Rotating before bounding: the Ising model in a tilted field on a triangle

Each site has a spin ½ with Pauli matrices X, Y, Z, and a string is a product of these. Enclose the lowest eigenvalue E₀ of
  (a) H = Z₁Z₂ + Z₁Z₃ + Z₂Z₃ − 5X₁ − 5X₂ − 5X₃ − 2Z₁ − 2Z₂ − 2Z₃
  (b) H = −Z₁Z₂ − Z₁Z₃ − Z₂Z₃ − X₁ − X₂ − X₃ − Z₁ − Z₂ − Z₃

Bounds, including intermediate ones, are rounded outwards (lower ones down, upper ones up). Percentages come from the rounded numbers as printed.

(a) A sum Σ aP of mutually anticommuting strings squares to Σ a², so it is at least −√(Σ a²). Splitting the terms into such groups,
  −5X₁ − 2Z₁ ≥ −√(25 + 4) = −√29
  −5X₂ − 2Z₂ ≥ −√(25 + 4) = −√29
  −5X₃ − 2Z₃ ≥ −√(25 + 4) = −√29
  Z₁Z₂ + Z₁Z₃ + Z₂Z₃ ≥ −3 (term by term)
and E₀ ≥ −3 − 3√29 ≥ −19.1555.

A unitary U = exp(iθG/2) keeps the spectrum but changes this bound, so G and θ can be chosen to improve it. A string P that anticommutes with G becomes U†PU = cP + i·sPG, where c = cos θ and s = sin θ. G = Y₁ with c = 0.96, s = 0.28 sends
  Z₁Z₂ → 0.96Z₁Z₂ + 0.28X₁Z₂, Z₁Z₃ → 0.96Z₁Z₃ + 0.28X₁Z₃, −5X₁ → −4.8X₁ + 1.4Z₁, −2Z₁ → −1.92Z₁ − 0.56X₁
and gives H′ = 0.96Z₁Z₂ + 0.28X₁Z₂ + 0.96Z₁Z₃ + 0.28X₁Z₃ + Z₂Z₃ − 5.36X₁ − 0.52Z₁ − 5X₂ − 5X₃ − 2Z₂ − 2Z₃.
G = Y₂ with c = 0.96, s = 0.28 sends
  0.96Z₁Z₂ → 0.9216Z₁Z₂ + 0.2688Z₁X₂, 0.28X₁Z₂ → 0.2688X₁Z₂ + 0.0784X₁X₂, Z₂Z₃ → 0.96Z₂Z₃ + 0.28X₂Z₃, −5X₂ → −4.8X₂ + 1.4Z₂, −2Z₂ → −1.92Z₂ − 0.56X₂
and gives H″ = 0.9216Z₁Z₂ + 0.2688Z₁X₂ + 0.2688X₁Z₂ + 0.0784X₁X₂ + 0.96Z₁Z₃ + 0.28X₁Z₃ + 0.96Z₂Z₃ + 0.28X₂Z₃ − 5.36X₁ − 0.52Z₁ − 5.36X₂ − 0.52Z₂ − 5X₃ − 2Z₃.

Grouping again,
  −5.36X₁ + 0.2688Z₁X₂ + 0.9216Z₁Z₂ ≥ −5.446
  −0.52Z₁ + 0.0784X₁X₂ + 0.2688X₁Z₂ ≥ −0.591
  −5.36X₂ + 0.96Z₂Z₃ ≥ −5.446
  −0.52Z₂ + 0.28X₂Z₃ ≥ −0.591
  −5X₃ − 2Z₃ ≥ −5.386
  0.28X₁Z₃ + 0.96Z₁Z₃ ≥ −1
so E₀ ≥ −18.46.

For an upper bound, use the rotated H and take the state with X₁ = X₂ = X₃ = 1. Only products of the fixed strings have nonzero means, so ⟨Z₁Z₂⟩ = ⟨Z₁X₂⟩ = ⟨X₁Z₂⟩ = ⟨Z₁Z₃⟩ = ⟨X₁Z₃⟩ = ⟨Z₂Z₃⟩ = ⟨X₂Z₃⟩ = ⟨Z₁⟩ = ⟨Z₂⟩ = ⟨Z₃⟩ = 0, ⟨X₁X₂⟩ = 1. This gives ⟨H″⟩ = 0.0784 − 5.36 − 5.36 − 5 = −15.6416.

Hence −18.46 ≤ E₀ ≤ −15.6416, a gap of 18% of the trial energy's depth below the spectrum's mean (at 0). Numerically (uncertified) E₀ ≈ −15.9565, so the lower bound has 89% of the slack.

(b) Grouping the terms,
  −X₁ − Z₁ ≥ −√(1 + 1) = −√2
  −X₂ − Z₂ ≥ −√(1 + 1) = −√2
  −X₃ − Z₃ ≥ −√(1 + 1) = −√2
  −Z₁Z₂ − Z₁Z₃ − Z₂Z₃ ≥ −3 (term by term)
and E₀ ≥ −3 − 3√2 ≥ −7.2427.

G = Y₁Z₂ with c = 0.6, s = −0.8 sends
  −Z₁Z₂ → −0.6Z₁Z₂ + 0.8X₁, −Z₁Z₃ → −0.6Z₁Z₃ + 0.8X₁Z₂Z₃, −X₁ → −0.6X₁ − 0.8Z₁Z₂, −X₂ → −0.6X₂ + 0.8Y₁Y₂, −Z₁ → −0.6Z₁ + 0.8X₁Z₂
and gives H′ = −1.4Z₁Z₂ + 0.2X₁ − 0.6Z₁Z₃ + 0.8X₁Z₂Z₃ − Z₂Z₃ − 0.6X₂ + 0.8Y₁Y₂ − X₃ − 0.6Z₁ + 0.8X₁Z₂ − Z₂ − Z₃.
G = X₁Y₂ with c = 0.6, s = −0.8 sends
  −0.6Z₁Z₃ → −0.36Z₁Z₃ − 0.48Y₁Y₂Z₃, 0.8X₁Z₂Z₃ → 0.48X₁Z₂Z₃ − 0.64X₂Z₃, −Z₂Z₃ → −0.6Z₂Z₃ + 0.8X₁X₂Z₃, −0.6X₂ → −0.36X₂ − 0.48X₁Z₂, 0.8Y₁Y₂ → 0.48Y₁Y₂ − 0.64Z₁, −0.6Z₁ → −0.36Z₁ − 0.48Y₁Y₂, 0.8X₁Z₂ → 0.48X₁Z₂ − 0.64X₂, −Z₂ → −0.6Z₂ + 0.8X₁X₂
and gives H″ = −1.4Z₁Z₂ + 0.2X₁ − 0.36Z₁Z₃ − 0.48Y₁Y₂Z₃ + 0.48X₁Z₂Z₃ − 0.64X₂Z₃ − 0.6Z₂Z₃ + 0.8X₁X₂Z₃ − X₂ − Z₁ − X₃ − 0.6Z₂ + 0.8X₁X₂ − Z₃.

Grouping again,
  0.2X₁ − 0.36Z₁Z₃ ≥ −0.412
  −Z₁ + 0.8X₁X₂ ≥ −1.281
  −X₂ − 1.4Z₁Z₂ + 0.48X₁Z₂Z₃ ≥ −1.787
  −0.6Z₂ − 0.64X₂Z₃ − 0.48Y₁Y₂Z₃ ≥ −1
  −X₃ − Z₃ ≥ −1.415
  0.8X₁X₂Z₃ − 0.6Z₂Z₃ ≥ −1
so E₀ ≥ −6.895.

For an upper bound, use the original H and take these blocks side by side (unnormalized, with Z = 1 on ↑):
  6|↑⟩ + |↓⟩ on site 1, with ⟨X₁⟩ = 12/37, ⟨Z₁⟩ = 35/37
  6|↑⟩ + |↓⟩ on site 2, with ⟨X₂⟩ = 12/37, ⟨Z₂⟩ = 35/37
  6|↑⟩ + |↓⟩ on site 3, with ⟨X₃⟩ = 12/37, ⟨Z₃⟩ = 35/37
A term's mean is the product of its parts' means in the blocks. This gives ⟨H⟩ = −(35/37)·(35/37) − (35/37)·(35/37) − (35/37)·(35/37) − 12/37 − 12/37 − 12/37 − 35/37 − 35/37 − 35/37 = −8892/1369 ≤ −6.4952.

Hence −6.895 ≤ E₀ ≤ −6.4952, a gap of 6.2% of the trial energy's depth below the spectrum's mean (at 0). Numerically E₀ ≈ −6.4998, so the lower bound has 99% of the slack.